Effective mass along ∇z from the ground state's density, in a hexagonal lattice with space group P3̄

In the infinite continuum, H = −∇² + (∇²√ρ)/√ρ has ground state √ρ, where

ρ = 1 − 0.2 C₁ + 0.15 C₂
C₁ = cos(x + z) + cos(y − z) + cos(x − y − z)
C₂ = cos(2x − y − z) + cos(x − 2y + z) + cos(x + y + z)

The coordinates are the phases of the reciprocal basis vectors, in which ∇² = ∂x² + ∂x∂y + ∂y² + 0.5∂z². For small k along ∇z the lowest band is φ|k|². Bound φ = m/m*, which is also a mean-field condensate's superfluid fraction at this density.

Bounds are rounded outwards (lower ones down, upper ones up). Percentages come from the printed numbers.

For periodic u, the state √ρ exp(iκ(z + u)) has energy κ²J, where J = ⟨ρ|∇(z + u)|²⟩ is a mean over the cell. The best u is exact to order κ², so φ = min J/0.5. Subdividing the cell proves 0.08 ≤ ρ ≤ 1.92, so φ ≥ 0.08. By Cauchy–Schwarz, any conserved current also gives a lower bound. A uniform one gives φ ≥ 1/⟨1/ρ⟩ ≥ 0.87, and straight streamlines (Leggett) the mean of each line's harmonic mean, φ ≥ 0.89. At fixed z, ρ averages to 1, so no u(z) improves on φ ≤ 1.

Any u has a residual r = ∇·ρ∇(z + u), and correcting it would lower J by exactly ⟨r (−∇·ρ∇)⁻¹ r⟩. Replacing ρ there by its extremes puts the minimum between J − R/0.08 and J − R/1.92, where R = ⟨r (−∇²)⁻¹ r⟩. These twelve waves are needed, with −∇²f = tf:

wave | t | mean square
f₁ = sin(x + z) − sin(y − z) − sin(x − y − z) | 1.5 | 3/2
f₂ = sin(2x − y − z) − sin(x − 2y + z) − sin(x + y + z) | 3.5 | 3/2
f₃ = sin x − sin y − sin(x − y) | 1 | 3/2
f₄ = sin(x + 2z) − sin(y − 2z) − sin(x − y − 2z) | 3 | 3/2
f₅ = sin(x − 2z) − sin(y + 2z) − sin(x − y + 2z) | 3 | 3/2
f₆ = sin 2x − sin 2y − sin(2x − 2y) | 4 | 3/2
f₇ = sin(2x − y + 2z) − sin(x − 2y − 2z) − sin(x + y − 2z) | 5 | 3/2
f₈ = sin(2x + 2z) − sin(2y − 2z) − sin(2x − 2y − 2z) | 6 | 3/2
f₉ = sin(2x − 2z) − sin(2y + 2z) − sin(2x − 2y + 2z) | 6 | 3/2
f₁₀ = sin(3x − y) − sin(2x − 3y) − sin(x + 2y) | 7 | 3/2
f₁₁ = sin(3x − 2y − 2z) − sin(2x + y + 2z) − sin(x − 3y + 2z) | 9 | 3/2
f₁₂ = sin(4x − 2y − 2z) − sin(2x − 4y + 2z) − sin(2x + 2y + 2z) | 14 | 3/2

∇z·∇C₁ = −0.5 f₁ and ∇z·∇C₂ = 0.5 f₂. So u = 0 has r = 0.1 f₁ + 0.075 f₂ and R = 0.1²×(3/2)/1.5 + 0.075²×(3/2)/3.5 ≈ 0.01241, giving 0.689 ≤ φ ≤ 0.988, which gains nothing from below. Next vary u in f₁ and f₂.

−∇·(C₁∇f₁) = −(3/2) f₅ + (3/2) f₈
−∇·(C₂∇f₁) = −(1/4) f₃ + (1/4) f₄ − (1/2) f₆ − f₉ + (5/4) f₁₀ − (7/4) f₁₁
−∇·(C₁∇f₂) = (3/4) f₃ − (5/4) f₄ − (3/2) f₆ + 2 f₉ + (9/4) f₁₀ + (11/4) f₁₁
−∇·(C₂∇f₂) = −(5/2) f₇ + (7/2) f₁₂

With coefficients c₁ and c₂, J = 0.5 − 0.3 c₁ − 0.225 c₂ + 2.25 c₁² + 5.25 c₂². Near its minimum, u = 0.067 f₁ + 0.021 f₂ has J ≈ 0.4876 and
r = −0.0005 f₁ + 0.0015 f₂ + 0.0056625 f₃ − 0.0077625 f₄ − 0.0201 f₅ − 0.001275 f₆ + 0.007875 f₇ + 0.0201 f₈ + 0.01845 f₉ − 0.0031125 f₁₀ + 0.0291375 f₁₁ − 0.011025 f₁₂.
Then R ≈ 0.000643 (its largest parts being 31% from f₅, 22% from f₁₁ and 16% from f₈), so 0.959 ≤ φ ≤ 0.975. The best u has the symmetry of ∇z·∇ρ, and all such waves up to a cutoff give:

symmetrized waves in u | J/0.5 ≤ | φ ≥ | φ ≤ | width/(1 − φ) | time
10 with t ≤ 3.5 | 0.9747 | 0.9645 | 0.9742 | 37% | 1 ms
22 with t ≤ 7 | 0.9742 | 0.9690 | 0.9740 | 19% | 1 ms
51 with t ≤ 12 | 0.97370 | 0.97284 | 0.97366 | 3.1% | 2 ms
120 with t ≤ 21 | 0.97362 | 0.97347 | 0.97361 | 0.53% | 2 ms
271 with t ≤ 37.5 | 0.973595 | 0.973582 | 0.973594 | 0.045% | 6 ms
471 with t ≤ 54 | 0.9735928 | 0.9735902 | 0.9735927 | 0.0095% | 18 ms

So 1.0271235 ≤ m*/m ≤ 1.0271262. Second order in ρ − 1 gives 1 − 0.01241/0.5, which is provably too high, by about 6.0% of 1 − φ. Along ∇x, φ lies in [0.9623, 0.9628], so that direction is heavier.

Changing the modulation gives:

ρ | second order | certified φ
1 − 0.1 C₁ + 0.075 C₂ | 0.9938 | [0.9937, 0.9938]
1 + 0.15 C₂ | 0.9952 | [0.9951, 0.9952]
1 − 0.2 C₁ | 0.9800 | [0.9793, 0.9794]